CH₃ torsion in 1-chloropropane: the A–E splitting

The CH₃ group of 1-chloropropane (SMILES CCCCl), with the dihedral Cl–C–C–C near 65°, turns about its C–C bond. In cm⁻¹, on 2π-periodic functions,

H = −5.44 d²/dφ² + V, V = 1023(1 − cos 3φ)/2 − (1 − cos 6φ)/2.

V was fitted to MP2/def2-TZVP energies along a relaxed scan, and F = 5.44 comes from the reduced moment of inertia; the rounded numbers define H.

H mixes the waves exp(imφ) only within a class of m modulo 3. Let E_A and E_E be the lowest levels for m ≡ 0 and m ≡ 1, and bound δ = E_E − E_A. All claims are about this model, not about experiment.

Bounds, including derived ones, are rounded outwards (lower ones down, upper ones up). Widths, ratios and the difference of two Ritz values come from the printed numbers.

With c = cos 3φ, V = 510.5 − 511.5c + c² ≥ 0. The positive function exp(bc) has local energy Hψ/ψ = V + 48.96(bc − b²(1 − c²)). At b = 2.15 that is 284.1824 − 406.236c + 227.3176c², least at c = 0.894, so by Barta's inequality both levels are at least 102.68.

In plane waves the diagonal is 5.44m² + 511, and m is coupled to m ± 3 by −255.75 and to m ± 6 by 0.25. For E_E keep the 5 waves m = −5, −2, 1, 4, 7, whose diagonal entries are 647, 532.76, 516.44, 598.04, 777.56. The lowest eigenvector of this block is about (0.271, 0.560, 0.635, 0.427, 0.166), and gives E_E ≤ 119.1.

Since V ≥ 0 and E_E ≤ 119.1, on the omitted waves H − E_E is at least the diagonal matrix 5.44m² − 119.1, which is 229.06 at m = −8, 424.9 at m = 10, 539.14 at m = −11 and 800.26 at m = 13, and larger beyond. Eliminating them (a Schur complement) therefore takes at most Σₘ H_am H_mb/(5.44m² − 119.1) from the block, as a matrix in a and b. The corners lose 255.75²/229.06 + 0.25²/539.14 = 285.55 at m = −5 and 255.75²/424.9 + 0.25²/800.26 = 153.94 at m = 7; the off-diagonal entries beside them lose −0.279 and −0.150, and the diagonal loses 0.000273 at m = −2 and 0.000147 at m = 4. With 73.9 subtracted from its diagonal, the lowered block has the positive pivots 287.5, 231.9, 161.0, 118.7, 0.86. So E_E ≥ 73.9.

Keeping more waves of least |m| in each class gives (fewer than 3 do not bound δ, and are left out):

waves | E_A | E_E | δ | width/final δ | time
3 | [−2361, 174] | ≤ 177.3 | no bound | – | 5 ms
5 | [91.0, 117.3] | [73.9, 119.1] | [−44, 29] | 2900000 | 20 ms
7 | [108.0, 109.3] | [107.6, 109.6] | [−1.7, 1.6] | 130000 | 30 ms
9 | [108.551, 108.588] | [108.540, 108.606] | [−0.05, 0.06] | 4400 | 40 ms
11 | [108.56280, 108.56341] | [108.5626, 108.5640] | [−0.0009, 0.0012] | 83 | 70 ms
13 | [108.5629420, 108.5629482] | [108.562965, 108.562981] | [1.6×10⁻⁵, 3.9×10⁻⁵] | 0.91 | 90 ms
15 | [108.562943125, 108.562943164] | [108.56296826, 108.56296838] | [2.509×10⁻⁵, 2.526×10⁻⁵] | 0.0068 | 100 ms
17 | [108.56294313048, 108.56294313064] | [108.56296828084, 108.56296828137] | [2.515020×10⁻⁵, 2.515089×10⁻⁵] | 2.7×10⁻⁵ | 200 ms

With 3 waves the omitted floor, 136 at |m| = 5, is not above the rounded upper bound 177.3, so E_E has no Schur bound. Barta's bound misses E_A by 5.9, or 230000 times δ, and the Schur bound overtakes it with 7 waves. The two levels' brackets separate with 13 waves. The difference of two Ritz values is no bound: with 11 waves it is 0.00059. For 1-chloropropane the splitting is 753.98 to 754.01 kHz, 4.62×10⁻⁶ of the free rotor's value 5.44 cm⁻¹.

Changing one thing at a time:

change | waves | E_A | δ | lower end/2.515020×10⁻⁵
CD₃ (F = 2.8) | 23 | [78.532, 78.533] | [1.619×10⁻⁸, 1.620×10⁻⁸] | 0.000644
CT₃ (F = 1.92) | 27 | [65.261, 65.262] | [7.492×10⁻¹¹, 7.493×10⁻¹¹] | 2.98×10⁻⁶
cos 6φ term dropped | 17 | [108.74, 108.75] | [2.49576×10⁻⁵, 2.49584×10⁻⁵] | 0.992
coefficient 1023 lowered to 870 | 17 | [99.835, 99.836] | [9.199×10⁻⁵, 9.200×10⁻⁵] | 3.66
coefficient 1023 raised to 1200 | 19 | [117.87, 117.88] | [6.231×10⁻⁶, 6.232×10⁻⁶] | 0.248

Without the term in cos 6φ H is Mathieu's operator with q = 1023/48.96 ≈ 20.8946. The deep-well formula 293.76·√(2/π)·q^(3/4)·exp(−4√q) gives 2.625×10⁻⁵, which is 1.05 times the certified 2.49576×10⁻⁵.

Gaps and ratios use the printed bounds unless stated. Intermediate decimals and uncertified values are each rounded from full precision. The final splitting is the row with 17 waves.